Ground-state bootstrap of a chain of double wells

On the whole of ℝ³, with ħ = 1, H = ½(p_x² + p_y² + p_z²) + V and
  V = −(x² + y² + z²) + 0.5(x⁴ + y⁴ + z⁴) + 0.1[(x − y)⁴ + (y − z)⁴].
Bound the ground energy E₀ on both sides.

Bounds, including derived ones, are rounded outwards (lower ones down, upper ones up). Widths, growth factors and percentages come from the printed numbers, and keep two significant digits.

Expanded, V = 0.6x⁴ − 0.4x³y + 0.6x²y² − 0.4xy³ + 0.7y⁴ − 0.4y³z + 0.6y²z² − 0.4yz³ + 0.6z⁴ − x² − y² − z². The ground state is invariant under (x, y, z) → (−x, −y, −z) and (x, z) → (z, x). The partial derivatives of V are
  V_x = 2.4x³ − 1.2x²y + 1.2xy² − 0.4y³ − 2x
  V_y = −0.4x³ + 1.2x²y − 1.2xy² + 2.8y³ − 1.2y²z + 1.2yz² − 0.4z³ − 2y
  V_z = −0.4y³ + 1.2y²z − 1.2yz² + 2.4z³ − 2z
Stationarity, ⟨[H, O]⟩ = 0, gives
  O = xp_x: ⟨p_x²⟩ = 2.4⟨x⁴⟩ − 1.2⟨x³y⟩ + 1.2⟨x²y²⟩ − 0.4⟨xy³⟩ − 2⟨x²⟩
  O = yp_y: ⟨p_y²⟩ = −0.4⟨x³y⟩ + 1.2⟨x²y²⟩ − 1.2⟨xy³⟩ + 2.8⟨y⁴⟩ − 1.2⟨y³z⟩ + 1.2⟨y²z²⟩ − 0.4⟨yz³⟩ − 2⟨y²⟩
  O = xp_y − yp_x: −0.4⟨x⁴⟩ − 1.2⟨x³y⟩ + 1.6⟨xy³⟩ − 1.2⟨xy²z⟩ + 1.2⟨xyz²⟩ − 0.4⟨xz³⟩ + 0.4⟨y⁴⟩ = 0
  O = yp_z − zp_y: 0.4⟨x³z⟩ − 1.2⟨x²yz⟩ + 1.2⟨xy²z⟩ − 0.4⟨y⁴⟩ − 1.6⟨y³z⟩ + 1.2⟨yz³⟩ + 0.4⟨z⁴⟩ = 0
So E₀ = ⟨ε⟩, with ε = 1.8x⁴ − 1.2x³y + 1.8x²y² − 1.2xy³ + 2.1y⁴ − 1.2y³z + 1.8y²z² − 1.2yz³ + 1.8z⁴ − 2x² − 2y² − 2z².

Every state has ⟨O†O⟩ ≥ 0, and the ground state also has ⟨O†[H, O]⟩ ≥ 0, as O cannot lower its energy. For O = ∂_x + W, with a polynomial W, these are ⟨P⟩ ≥ 0 and ⟨N⟩ ≥ 0, where
  P = xV_x + W² − W_x, N = ½V_xx − 2WV_x + 0.5|∇W|², and likewise in the other variables.

From below:
  O = ∂_x + 0.7x − 0.4y − 0.1z: P₁ = 2.4x⁴ − 1.2x³y + 1.2x²y² − 0.4xy³ − 1.51x² − 0.56xy − 0.14xz + 0.16y² + 0.08yz + 0.01z² − 0.7
  O = ∂_y − 0.4x + y − 0.4z: P₂ = −0.4x³y + 1.2x²y² − 1.2xy³ + 2.8y⁴ − 1.2y³z + 1.2y²z² − 0.4yz³ + 0.16x² − 0.8xy + 0.32xz − y² − 0.8yz + 0.16z² − 1
  O = ∂_z − 0.1x − 0.4y + 0.7z: P₃ = −0.4y³z + 1.2y²z² − 1.2yz³ + 2.4z⁴ + 0.01x² + 0.08xy − 0.14xz + 0.16y² − 0.56yz − 1.51z² − 0.7
  ε − 0.5P₁ − 0.5P₂ − 0.5P₃ = 0.6x⁴ − 0.4x³y + 0.6x²y² − 0.4xy³ + 0.7y⁴ − 0.4y³z + 0.6y²z² − 0.4yz³ + 0.6z⁴ − 1.33x² + 0.64xy − 0.02xz − 1.66y² + 0.64yz − 1.33z² + 1.2
This equals −0.56 + vᵀGv, where the positive pivots of G's Gaussian elimination show that it is a sum of squares:
  v = (z², yz, y², xz, xy, x², 1), G = [0.6, −0.2, 0.23, 0, −0.01, −0.02, −0.665; −0.2, 0.14, −0.2, 0.01, 0.012, −0.01, 0.32; 0.23, −0.2, 0.7, −0.012, −0.2, 0.23, −0.83; 0, 0.01, −0.012, 0.04, 0.01, 0, −0.01; −0.01, 0.012, −0.2, 0.01, 0.14, −0.2, 0.32; −0.02, −0.01, 0.23, 0, −0.2, 0.6, −0.665; −0.665, 0.32, −0.83, −0.01, 0.32, −0.665, 1.76], pivots ≈ 0.60, 0.073, 0.40, 0.039, 0.054, 0.29, 0.032
Hence E₀ ≥ −0.56.

From above:
  O = ∂_x + 2.2x − 0.11y − 0.08z: N₄ = −10.56x⁴ + 5.808x³y + 0.384x³z − 5.544x²y² − 0.192x²yz + 2.024xy³ + 0.192xy²z − 0.088y⁴ − 0.064y³z + 12.4x² − 1.64xy − 0.32xz + 0.6y² + 1.42925
  O = ∂_y − 0.11x + 2.2y − 0.11z: N₅ = −0.088x⁴ + 2.024x³y − 0.088x³z − 5.544x²y² + 0.264x²yz + 5.896xy³ − 0.528xy²z + 0.264xyz² − 0.088xz³ − 12.32y⁴ + 5.896y³z − 5.544y²z² + 2.024yz³ − 0.088z⁴ + 0.6x² − 1.64xy + 13y² − 1.64yz + 0.6z² + 1.4321
  O = ∂_z − 0.08x − 0.11y + 2.2z: N₆ = −0.064xy³ + 0.192xy²z − 0.192xyz² + 0.384xz³ − 0.088y⁴ + 2.024y³z − 5.544y²z² + 5.808yz³ − 10.56z⁴ − 0.32xz + 0.6y² − 1.64yz + 12.4z² + 1.42925
  −ε − 0.2N₄ − 0.2N₅ − 0.2N₆ = 0.3296x⁴ − 0.3664x³y − 0.0592x³z + 0.4176x²y² − 0.0144x²yz − 0.3712xy³ + 0.0288xy²z − 0.0144xyz² − 0.0592xz³ + 0.3992y⁴ − 0.3712y³z + 0.4176y²z² − 0.3664yz³ + 0.3296z⁴ − 0.6x² + 0.656xy + 0.128xz − 0.84y² + 0.656yz − 0.6z² − 0.85812
This equals −1.67 + vᵀGv:
  v = (z², yz, y², xz, xy, x², 1), G = [0.3296, −0.1832, 0.09, −0.0296, −0.049, −0.03, −0.3; −0.1832, 0.2376, −0.1856, 0.0418, 0.071, −0.049, 0.328; 0.09, −0.1856, 0.3992, −0.0566, −0.1856, 0.09, −0.42; −0.0296, 0.0418, −0.0566, 0.06, 0.0418, −0.0296, 0.064; −0.049, 0.071, −0.1856, 0.0418, 0.2376, −0.1832, 0.328; −0.03, −0.049, 0.09, −0.0296, −0.1832, 0.3296, −0.3; −0.3, 0.328, −0.42, 0.064, 0.328, −0.3, 0.81188], pivots ≈ 0.33, 0.14, 0.24, 0.050, 0.14, 0.14, 0.022
Hence E₀ ≤ 1.67.

Give weight 1 to x, y and z and weight 2 to each momentum. Both conditions, for all O up to a total weight, and stationarity, for products of two such O, form a semidefinite program in the moments. Its least and greatest ⟨H⟩ bound E₀, and its duals are checked exactly. The width between the bounds is relative to the zero-point energy, E₀ − min V ≈ 2.12.

constraints | free moments | lower | upper | width | seconds
⟨V⟩ with position moments only | 13 | −1.5001 | none | — | 0.03
weight 2, without ⟨O†[H, O]⟩ ≥ 0 | 12 | −0.39 | none | — | 0.04
weight 2 (13 operators) | 12 | −0.39 | 1.36 | 0.83 | 0.05
weight 3 (32 operators) | 32 | 0.592 | 0.89 | 0.14 | 0.1
weight 4 (71 operators) | 65 | 0.61798 | 0.639 | 0.0099 | 1
weight 5 (140 operators) | 129 | 0.6183006 | 0.61842 | 5.6×10⁻⁵ | 9
weight 6 (259 operators) | 225 | 0.61830395 | 0.61830500 | 5.0×10⁻⁷ | 98

Trial states give E₀ ≤ 0.75 (Hartree product) and E₀ ≤ 0.61830410 (24 oscillator states a variable). The bootstrap's upper bound passes the first at weight 4.

With constraints left out at weight 4, each bound's distance from the opposite end of the best interval, [0.61830395, 0.61830410], grows by the factor in brackets:

restriction | lower | upper
no O above weight 2 mixes variables | 0.570 (×150) | 0.77 (×7.3)
no O above weight 2 mixes three variables | 0.61791 (×1.2) | 0.641 (×1.1)
⟨O†O⟩ only without momenta | 0.01 (×1900) | 0.96 (×17)
⟨O†[H, O]⟩ ≥ 0 only to weight 3, stationarity kept | 0.592 (×81) | 0.89 (×13)
no O of weight 4 acts on y | 0.6093 (×28) | 0.76 (×6.8)

The same constraints bound other means. The further columns are uncertified.

mean of | certified at weight 4 | a loose optimum at weight 2, without ⟨O†[H, O]⟩ ≥ 0 | Hartree product state
x² | [0.521, 0.537] | 0.94 | 0.47
y² | [0.469, 0.487] | 0.77 | 0.37
xy | [0.149, 0.170] | 0.43 | 0 within 10⁻⁴
xz | [0.066, 0.091] | 0.34 | 0 within 10⁻⁴
x⁴ | [0.672, 0.699] | 0.90 | 0.55
p_x² | [0.581, 0.599] | 0.37 | 0.58

O = x + 0.96y + z − 0.07x³ − 0.07x²y − 0.02x²z − 0.02xz² − 0.07yz² − 0.07z³ has zero mean, ⟨O[H, O]⟩ ≤ 1.1598 and ⟨O²⟩ ≥ 1.7729, so E₁ − E₀ ≤ 0.655 (diagonalization gives 0.622). A Gaussian with variances 0.42, 0.35 and 0.42 gives E₀ ≤ 0.832, above the best upper bound by 10% of the zero-point energy. The harmonic approximation min V + ½Σω, with min V ≈ −1.5 and ω ≈ 2, 2, 2, gives 1.5, which is provably too high.